Is there a complete gap above band 8 of a tetragonal lattice with space group P4₂bc?

An atom in the infinite continuum has H = −∇² + V with

V = 2 sin 2z − 2 (cos 2x cos z − cos 2y cos z) + 2 (sin 2x sin y − sin x sin 2y).

The coordinates are the phases bᵢ·r of the cell's reciprocal basis, so ∇² = ∂x² + ∂y² + 0.75∂z², with energies in units of ħ²b₁²/2m. Reciprocal vectors G = (h, j, l) have integer entries, and |G|² = h² + j² + 0.75l². Bound Δ = min E₉(k) − max E₈(k), over the whole Brillouin zone of the primitive cell.

Bounds are rounded outwards (lower ones down, upper ones up), and squared distances are rounded up. Percentages and bounds on Δ come from the printed numbers, unless marked “before rounding” or “by slope”.

Term by term V ≥ −(2×1 + 2×2 + 2×2) = −10, and subdividing the cell proves V ≥ v = −6.31. Treated as separate oscillators (uncertified), the wells give Δ ≈ 3.3.

well at (in units of π) | per primitive cell | V | curvatures κ | quanta √(2κ) | lowest level
(0.57, 0.16, 0.81) | 8 | −6.30 | 5.58, 8.79, 12.9 | 3.34, 4.19, 5.08 | 0.01

Symmetry and time reversal leave 1/16 of the zone, a polyhedron with corners Γ = (0, 0, 0), Z = (0, 0, 1/2), X = (1/2, 0, 0), R = (1/2, 0, 1/2), M = (1/2, 1/2, 0) and A = (1/2, 1/2, 1/2), where |k|² ≤ 11/16. Plane waves up to a cutoff give upper bounds. On the rest H(k) ≥ d(G) = (|G| − |k|max)² − 6.31. If every d exceeds 1.1, subtracting Σ V|G⟩⟨G|V/(d − 1.1) over them (Schur) gives a lower matrix, whose levels below 1.1 are lower bounds at every k. Where a coarse search puts the edges, the two matrices give:

G² up to | waves | least d | E₈ at Γ | E₉ at Γ
3 | 29 | (√4 − 0.829)² − 6.31 ≈ −4.9 | ≤ 0.30, no lower bound | ≤ 0.98, no lower bound
5.75 | 81 | (√6.75 − 0.829)² − 6.31 ≈ −3.2 | ≤ −0.28, no lower bound | ≤ 0.68, no lower bound
9.75 | 147 | (√10 − 0.829)² − 6.31 ≈ −0.9 | ≤ −0.51, no lower bound | ≤ 0.46, no lower bound
14.75 | 277 | (√15.75 − 0.829)² − 6.31 ≈ 3.5 | [−0.76, −0.64] | [0.347, 0.416]
20 | 455 | (√20.75 − 0.829)² − 6.31 ≈ 7.6 | [−0.677, −0.665] | [0.4002, 0.4059]

With 455 waves, the symmetry points and corners show that Δ ≤ 0.41 + 0.68 = 1.09:

k | levels for V = 0 | lower bands, roughly | E₈ | E₉
Γ | 0, 3/4 (×2), 1 (×4), 7/4 (×8) | −1.4, −1.2, −1.0, −0.9, −0.9, −0.9, −0.7 | [−0.68, −0.66] | [0.40, 0.41]
Z | 3/16 (×2), 19/16 (×8) | −1.3, −1.3, −0.9, −0.9, −0.9, −0.9, −0.7 | [−0.70, −0.68] | [0.43, 0.44]
X | 1/4 (×2), 1 (×4), 5/4 (×4) | −1.2, −1.2, −1.1, −1.1, −0.9, −0.9, −0.8 | [−0.78, −0.75] | [0.63, 0.65]
R | 7/16 (×4), 23/16 (×8) | −1.2, −1.2, −1.2, −1.2, −0.8, −0.8, −0.8 | [−0.83, −0.80] | [0.67, 0.69]
M | 1/2 (×4), 5/4 (×8) | −1.1, −1.1, −1.0, −1.0, −1.0, −1.0, −0.9 | [−0.92, −0.90] | [0.82, 0.84]
A | 11/16 (×8), 35/16 (×8) | −1.1, −1.1, −1.1, −1.0, −1.0, −1.0, −1.0 | [−0.99, −0.96] | [0.93, 0.96]

In between, use that H(k) − |k|² is affine in k. Cut the domain into eight cells and freeze the eight lowest states of each centre. Their top Ritz value is at least E₈ and convex in k, so the corners prove E₈ ≤ −0.46:

corners (worst 6 cells) | top Ritz value there
Γ, X, R, (1/4, 1/4, 1/4) | −0.46, −0.67, −0.67, −0.66
Γ, Z, R, (1/4, 1/4, 1/4) | −0.50, −0.57, −0.62, −0.66
Γ, X, (1/4, 1/4, 0), (1/4, 1/4, 1/4) | −0.51, −0.64, −0.69, −0.67
(1/4, 1/4, 1/4), Z, R, (1/4, 1/4, 1/2) | −0.68, −0.53, −0.68, −0.73
(1/4, 1/4, 1/4), X, M, A | −0.68, −0.54, −0.82, −0.83
(1/4, 1/4, 1/4), X, R, A | −0.69, −0.58, −0.69, −0.80

For E₉, cut the domain afresh, and in each cell add to the lower matrix a large multiple of the projector on the centre's eight lowest states. That has rank eight, so the least eigenvalue μ is still at most E₉. For any point c, μ − |k − c|² is concave in k, so its least value at the corners bounds the whole cell. With rounded entries this gives E₉ ≥ 0.29:

corners (worst 6 cells) | μ there | c | squared distance to c | least difference
(1/4, 1/4, 1/4), Z, R, A | 0.57, 0.29, 0.58, 0.82 | Z | 0.18, 0, 0.25, 0.50 | 0.29
Γ, Z, R, (1/4, 1/4, 1/4) | 0.35, 0.37, 0.60, 0.55 | (0.02, 0, 0.22) | 0.04, 0.06, 0.29, 0.12 | 0.31
Γ, X, (1/4, 1/4, 0), (1/4, 1/4, 1/4) | 0.32, 0.58, 0.56, 0.56 | Γ | 0, 0.25, 0.13, 0.18 | 0.32
Γ, X, (1/4, 0, 1/4), (1/4, 1/4, 1/4) | 0.33, 0.60, 0.48, 0.54 | Γ | 0, 0.25, 0.11, 0.18 | 0.33
(1/4, 0, 1/4), X, R, (1/4, 1/4, 1/4) | 0.48, 0.61, 0.64, 0.54 | (1/4, 0, 1/4) | 0, 0.11, 0.11, 0.07 | 0.47
(1/4, 1/4, 1/4), X, M, A | 0.57, 0.51, 0.79, 0.88 | (0.42, 0.08, 0.08) | 0.08, 0.02, 0.19, 0.32 | 0.49

Conversely, E₈ ≥ −0.677 at Γ and E₉ ≤ 0.4059 there too, so Δ ≤ 1.0829. The slack is the distance to that, as a share of its size. Now bisect the worst cell repeatedly, each half keeping its parent's bound if that is better. Here the corner values and distances aren't rounded. For comparison, the last column uses only that √(E + 6.31) has slope at most 1 in k, with at least as many cells.

cells | max E₈ ≤ | min E₉ ≥ | Δ ≥ | slack | time | Δ ≥, by slope
3 + 3 | −0.31 | 0.23 | 0.54 | 50% | 1.5 s | −3.36
8 + 8 | −0.46 | 0.29 | 0.75 | 31% | 5.5 s | −2.32
40 + 40 | −0.642 | 0.392 | 1.034 | 4.5% | 30 s | −0.83
200 + 200 | −0.665 | 0.400 | 1.065 | 1.7% | 170 s | 0.08

So 1.065 ≤ Δ ≤ 1.0829, and the gap is complete. Before rounding, the cutoff's uncertainty in the two levels behind the upper bound makes up 97% of this interval. The cells that could still hold the edges are too spread out to locate them. The oscillator estimate is about 3.0 to 3.1 times the gap.

The same proof at other depths gives:

V scaled by | max E₈ | min E₉ | Δ
0.25 | [1.42, 1.43] | [1.17, 1.21] | [−0.26, −0.21]
0.5 | [0.88, 0.90] | [0.98, 1.00] | [0.08, 0.12]
0.75 | [0.15, 0.17] | [0.75, 0.77] | [0.58, 0.62]
1 | [−0.677, −0.665] | [0.400, 0.4059] | [1.065, 1.0829]

The gap opens between 0.25 and 0.5 times this depth.